Young-diagram inequalities for the SU(5) diamond chain with bonds between its nodes

For each n ∈ ℤ, the sites aₙ, bₙ and cₙ have five states (colours), P swaps two sites, and

H = Σₙ [P(aₙ, bₙ) + P(aₙ, cₙ) + P(bₙ, aₙ₊₁) + P(cₙ, aₙ₊₁) + P(bₙ, cₙ) + P(aₙ, aₙ₊₁)].

Bound the ground-state energy per cell, e, in exact rationals.

Bounds and percentage ranges are rounded outwards (lower ends down, upper ends up), but values after ≈ are rounded to the nearest. The gap and percentages come from the printed bounds.

Averaged over n, let x = ⟨P(aₙ, bₙ) + P(aₙ, cₙ) + P(bₙ, aₙ₊₁) + P(cₙ, aₙ₊₁)⟩/4, y = ⟨P(bₙ, cₙ)⟩ and z = ⟨P(aₙ, aₙ₊₁)⟩, so that e = 4x + y + z. A block here is two groups of sites, with one coupling inside each and one between them. The sum P(A) of all swaps in a group equals Σ(column − row) over the boxes of its Young diagram, which has at most five rows and is written by row lengths. The swaps across are P(A; B) = P(A ∪ B) − P(A) − P(B), and α⊗β → γ gives the diagrams of A, B and A ∪ B. A block's lowest level, averaged over its images under the lattice's symmetries, is a linear inequality on the means, and a linear program combines these.

Single bonds give x ≥ −1, y ≥ −1 and z ≥ −1, so e ≥ −4 − 1 − 1 = −6. Such blocks of three, four or five gain nothing in x, y and z alone.

Blocks of six sites:
- P(a₁, b₁, c₁, b₂, c₂; a₂) is least for [2111]⊗[1] → [21111], at −9 + 5 = −4, so 4x + z ≥ −4 (the last optimum had −5).
Then e = (4x + z) + y ≥ −4 − 1 = −5. An optimal point is x = −4/5, y = −1, z = −4/5.

Bring in the uncoupled p = ⟨P(bₙ, cₙ₊₁) + P(cₙ, bₙ₊₁)⟩/2, q = ⟨P(bₙ, bₙ₊₁) + P(cₙ, cₙ₊₁)⟩/2, r = ⟨P(aₙ, bₙ₊₁) + P(aₙ, cₙ₊₁) + P(bₙ, aₙ₊₂) + P(cₙ, aₙ₊₂)⟩/4 and t = ⟨P(aₙ, aₙ₊₂)⟩, which must cancel in the end:
- 4P(a₁, b₁, b₂, c₂; a₂) − P(a₁, b₁, b₂, c₂) is least for [1111]⊗[1] → [11111], at 4(−10 + 6) − (−6) = −10, tied with [211]⊗[1] → [2111], [31]⊗[1] → [311] and [4]⊗[1] → [41], so 11x − y + 4z − p − q − 2r ≥ −10.
- P(a₁, b₁, c₁, a₂, b₂, c₂) is least in [21111], at −1 − 2 − 3 − 4 + 1 = −9, so 6x + 2y + z + 2p + 2q + 2r ≥ −9.
- P(a₁, b₁, c₁, a₂, b₂, a₃) is least in [21111], at −1 − 2 − 3 − 4 + 1 = −9, so 6x + y + 2z + p + q + 3r + t ≥ −9.
- 4P(a₁, b₁, b₂, a₃; a₂) − P(a₁, b₁, b₂, a₃) is least for [1111]⊗[1] → [11111], at 4(−10 + 6) − (−6) = −10, tied with [211]⊗[1] → [2111], [31]⊗[1] → [311] and [4]⊗[1] → [41], so 6x + 8z − q − 2r − t ≥ −10.
- 2P(c₁, b₂; a₂) − P(c₁, b₂) is least for [11]⊗[1] → [111], at 2(−3 + 1) − (−1) = −3, tied with [2]⊗[1] → [21], so 4x − p ≥ −3.
- 2P(b₁, b₂; a₂) − P(b₁, b₂) is least for [11]⊗[1] → [111], at 2(−3 + 1) − (−1) = −3, tied with [2]⊗[1] → [21], so 4x − q ≥ −3.
Then e = (66/425)(11x − y + 4z − p − q − 2r) + (61/425)(6x + 2y + z + 2p + 2q + 2r) + (2/85)(6x + y + 2z + p + q + 3r + t) + (2/85)(6x + 8z − q − 2r − t) + (66/425)(4x − p) + (56/425)(4x − q) + (359/425)y ≥ −132/85 − 549/425 − 18/85 − 4/17 − 198/425 − 168/425 − 359/425 = −2124/425 ≈ −4.9976. An optimal point is x = −341/425, y = −1, z = −67/85, p = −89/425, q = −89/425, r = −7/25, t = −149/425.

All two-group blocks of up to six among seven consecutive sites (ordered a₁, b₁, c₁, a₂, …), with 9 unknowns, stay at −2124/425. The uncoupled p, q, r and t were picked with hindsight, by trying subsets of the means in this program's certificate.

From above, take products of antisymmetrized blocks. A swap is −1 inside one, and between blocks its mean is the chance of equal colours. Periods of 1, 2, 3 and 4 cells were searched.
- Single sites, repeated every two cells: give colour 1 to a₁, colour 2 to b₁, b₂, colour 3 to c₁, c₂ and colour 4 to a₂. Then x = 0, y = 0 and z = 0, so e ≤ 0.
- Pairs, repeated every four cells: antisymmetrize b₁c₁ in colours {1, 2}, a₂b₂ in colours {3, 4}, c₂a₃ in colours {1, 5}, b₃c₃ in colours {2, 3}, a₄b₄ in colours {1, 4} and c₄a₅ in colours {3, 5}. Then x = (12×0 − 4×1)/16 = −1/4, y = (−2×1 + 2×0)/4 = −1/2 and z = (2×1/4 + 2×0)/4 = 1/8, so e ≤ −11/8 = −1.375.
- Up to five sites, repeated every three cells: antisymmetrize a₁b₁c₁a₂ in colours {1, 2, 3, 4} and b₂c₂a₃b₃c₃ in a singlet. Then x = (−8×1 + 4×1/5)/12 = −3/5, y = −1 and z = (−1 + 2×1/5)/3 = −1/5, so e ≤ −18/5 = −3.6.

Numerically, weighted clusters of 7 sites certify e ≥ −4.602 (0.3 s for the best cluster tried), and a matrix-product state of bond dimension 32 certifies e ≤ −4.116 (31 s). The gap between the rational bounds −2124/425 and −18/5 is 1.398, about 26% of the best upper bound's depth below the infinite-temperature energy of 1.2. By the numerical bounds, the rational lower bound's own error is 28 to 64% of that gap.

The matrix-product state has x = −0.702, y = −0.998, z = −0.313, p = 0.005, q = 0.005, r = 0.229 and t = 0.233 (uncertified).

With coupling J on the z bonds, e = 4x + y + Jz. Keep to coupled pairs. Other blocks then matter too:
- 2P(a₁, a₂; b₁) − P(a₁, a₂) is least for [11]⊗[1] → [111], at 2(−3 + 1) − (−1) = −3, tied with [2]⊗[1] → [21], so 4x − z ≥ −3.
- P(a₁, b₁, c₁, b₂, a₃; a₂) is least for [2111]⊗[1] → [21111], at −9 + 5 = −4, so 3x + 2z ≥ −4.

J | optimal x, y, z | e ≥
0 to 1 | −7/8, −1, −1/2 | −9/2 − (1/2)J
1 to 8/3 | −4/5, −1, −4/5 | −21/5 − (4/5)J
8/3 to 4 | −2/3, −1, −1 | −11/3 − J